The best shape of cluster for the attractive Hubbard model on the anisotropic triangular lattice at n = 2/5

Spin-½ electrons move on an infinite two-dimensional lattice. The bond vectors, in the lattice basis, are of two types:
  α (sides): (1,0), (0,1), with t = 1
  β (one diagonal): (1,1), with t = 0.7
Each site has six bonds.

  H = −Σ_bonds t T_ij + Σ_sites U d_i,

with T_ij = Σ_σ (c†_iσ c_jσ + h.c.), n_i = n_i↑ + n_i↓ and d_i = n_i↑ n_i↓. Here U = −6. There are n = 2/5 electrons per site, and e is the ground-state energy per site.

Which of these clusters of six sites gives the highest lower bound on e? Sites are named by position, so 10 is the site at (1,0).
  (a) 00 01 12 23 34 45
  (b) 00 01 12 23 33 44
  (c) 01 02 03 10 11 22
  (d) 00 01 02 03 12 22
  (e) 00 02 11 12 13 22
  (f) 00 01 02 11 12 23
  (g) 00 01 02 11 12 22
  (h) 00 01 10 11 12 21
  (i) 00 01 02 10 11 12

Bounds are rounded outwards (lower ones down, upper ones up). Gaps come from the printed numbers.

Averaging a ground state over the lattice's symmetries keeps its energy and gives equivalent terms equal means. So if a cluster operator h has the same total coefficient, for each type of term, as one cell of H − μ Σ n_i, then e − 0.4μ = ⟨h⟩, which is at least the lowest level λ of h over all sectors of particle number and Sᶻ. Each bound has its own best μ, and a cluster's means refer to a mixture of the lowest states of h with the right density. A cell has two α bonds and one β bond, so with the sites numbered as listed, equal weights are:
cluster | bonds | shape | weight of a bond (α, β) | of a site
(a) | α 12, β 23 34 45 56 | path | 2, 1/4 | 1/6
(b) | α 12 45, β 23 34 56 | path | 1, 1/3 | 1/6
(c) | α 12 15 23 45, β 56 | tree | 1/2, 1 | 1/6
(d) | α 12 23 34 35 56, β 25 | triangle, three dangling sites | 2/5, 1 | 1/6
(e) | α 24 34 45 46, β 13 25 36 | two triangles, one dangling site | 1/2, 1/3 | 1/6
(f) | α 12 23 24 35 45, β 14 25 56 | three triangles, one dangling site | 2/5, 1/3 | 1/6
(g) | α 12 23 24 35 45 56, β 14 25 46 | four triangles | 1/3, 1/3 | 1/6
(h) | α 12 13 24 34 45 46, β 14 25 36 | four triangles | 1/3, 1/3 | 1/6
(i) | α 12 14 23 25 36 45 56, β 15 26 | four triangles | 2/7, 1/2 | 1/6

Upper bounds come from trial states. Uncorrelated sites, filled at random so as to minimize just the on-site terms, have energy −1.2. A BCS state (on-site pair amplitudes up to 0.26) gives e ≤ −1.8113. Separate strips holding 5/6 of the bonds, in matrix-product states of bond dimension 120, give e ≤ −1.7819. A gap is the distance from a lower bound to −1.8113, relative to the energy −1.2 + 1.8113 = 0.6113 gained over the uncorrelated sites.

Each bound is at its best μ. N lists the particle numbers in one optimal mixture, with uncertified probabilities.
cluster | equal weights | optimized weights | gap | N | seconds
(a) | −4.7810 | −2.6428 | 136% | 2 (0.76), 3 (0.08), 4 (0.16) | 0.8
(b) | −3.1507 | −2.5818 | 126% | 2 (0.784), 3 (0.031), 4 (0.185) | 0.7
(c) | −2.8397 | −2.4642 | 107% | 2 (0.77), 3 (0.06), 4 (0.17) | 0.7
(d) | −2.9225 | −2.4107 | 98% | 2 (0.788), 3 (0.025), 4 (0.187) | 0.6
(e) | −2.8541 | −2.3911 | 95% | 2 (0.80), 4 (0.20) | 0.7
(f) | −2.6375 | −2.3871 | 94% | 2 (0.77), 3 (0.06), 4 (0.17) | 0.8
(g) | −2.4816 | −2.3467 | 88% | 2 (0.80), 4 (0.20) | 0.6
(h) | −2.4931 | −2.3333 | 85% | 2 (0.80), 4 (0.20) | 0.6
(i) | −2.4954 | −2.3736 | 92% | 2 (0.80), 4 (0.20) | 0.5

Cluster (h) is best after optimization, while with equal weights (g) is best. Here a cluster with more bonds always gives the better optimized bound. Reweighting helps (a) most, by 2.1382.

The weights of (a), at μ = −6.57, round to
  h = −2 T_12 − 0.51 T_23 − 0.14 T_34 − 0.04 T_45 − 0.01 T_56 − 1.55 d_1 − 3.8 d_2 − 0.56 d_3 − 0.05 d_4 − 0.04 d_5 + 2.22 n_1 + 3.59 n_2 + 0.6 n_3 + 0.12 n_4 + 0.04 n_5.
With 0, 1, 2, … electrons the lowest levels are about 0.000, −0.004, −0.015, −0.016, −0.019, 0.001, 0.007, 0.12, 0.19, 0.78, 1.04, 4.82, 7.14. The proved minimum gives e ≥ −0.0186 − 6.57 × 0.4 = −2.6466. A separate certificate, not shown, has less rounded coefficients, and its own minimum over all particle numbers gives −2.6428.

The weights of (g), at μ = −4, round to
  h = −0.56(T_12 + T_56)/2 − 0.7(T_23 + T_35)/2 − 0.74(T_24 + T_45)/2 − 0.5(T_14 + T_46)/2 − 0.2 T_25 − 0.11(d_1 + d_6)/2 − 3.55(d_2 + d_5)/2 − 0.54 d_3 − 1.8 d_4 + 0.24(n_1 + n_6)/2 + 2.27(n_2 + n_5)/2 + 0.35 n_3 + 1.14 n_4.
The levels are about 0.00, −0.26, −0.747, −0.720, −0.747, −0.708, −0.724, −0.23, 0.05, 0.71, 0.98, 1.77, 2.00. The proved minimum gives e ≥ −0.7475 − 4 × 0.4 = −2.3475. A separate certificate with less rounded coefficients gives −2.3467.

For (h), at μ = −3.98, h is the sum over rows of the coefficient times the average of the operators.
operators | equal share | mean at equal shares (uncertified) | optimized coefficient, rounded
T_ij on α bonds, total −2:
  T_12, T_13 | 1/3 | 0.61 | −0.19
  T_24, T_34 | 1/3 | 0.92 | −0.84
  T_45, T_46 | 1/3 | 0.65 | −0.97
T_ij on β bonds, total −0.7:
  T_14 | 1/3 | 0.90 | −0.56
  T_25, T_36 | 2/3 | 0.52 | −0.14
d_i, total −6:
  d_1 | 1/6 | 0.06 | −0.86
  d_2, d_3 | 1/3 | 0.10 | −0.83
  d_4 | 1/6 | 0.21 | −3.8
  d_5, d_6 | 1/3 | 0.06 | −0.51
n_i, total 3.98:
  n_1 | 1/6 | 0.33 | 0.48
  n_2, n_3 | 1/3 | 0.41 | 0.48
  n_4 | 1/6 | 0.77 | 2.69
  n_5, n_6 | 1/3 | 0.24 | 0.33
The levels are about 0.00, −0.26, −0.741, −0.67, −0.742, −0.61, −0.68, −0.53, −0.56, −0.35, −0.38, 1.52, 1.96. The proved minimum gives e ≥ −0.7419 − 3.98 × 0.4 = −2.3339. A separate certificate with less rounded coefficients gives −2.3333. Equal weights let ⟨n_4⟩ exceed ⟨n_5⟩ by 0.53, and the optimum brings both to about 0.40.

The gap 0.5220 of (h) splits among the terms of H by the difference of their uncertified means:
term | coefficient per site | mean in the bound | in the best trial state | part of the gap
T_ij on α bonds | −2 | 0.6489 | 0.4450 | 0.408
T_ij on β bonds | −0.7 | 0.7063 | 0.3962 | 0.217
d_i | −6 | 0.0902 | 0.1074 | −0.103

Two shapes can share H, each adding its own λ. Pairing (h) with (g) gives −2.3323 and with (f) −2.3331, and pairing it with (a), (b), (c), (d), (e) or (i) gains nothing at this precision.

Result: −2.3323 ≤ e ≤ −1.8113, a gap of 85%. The lower bound comes from pairing (h) with (g), by a separate certificate that is not shown.

With U tripled, the optimized bounds become (a) −4.3518, (b) −4.3104, (c) −4.1262, (d) −4.0707, (e) −4.0395, (f) −4.0300, (g) −4.0118, (h) −3.9840 and (i) −4.0177, so the lead is unchanged.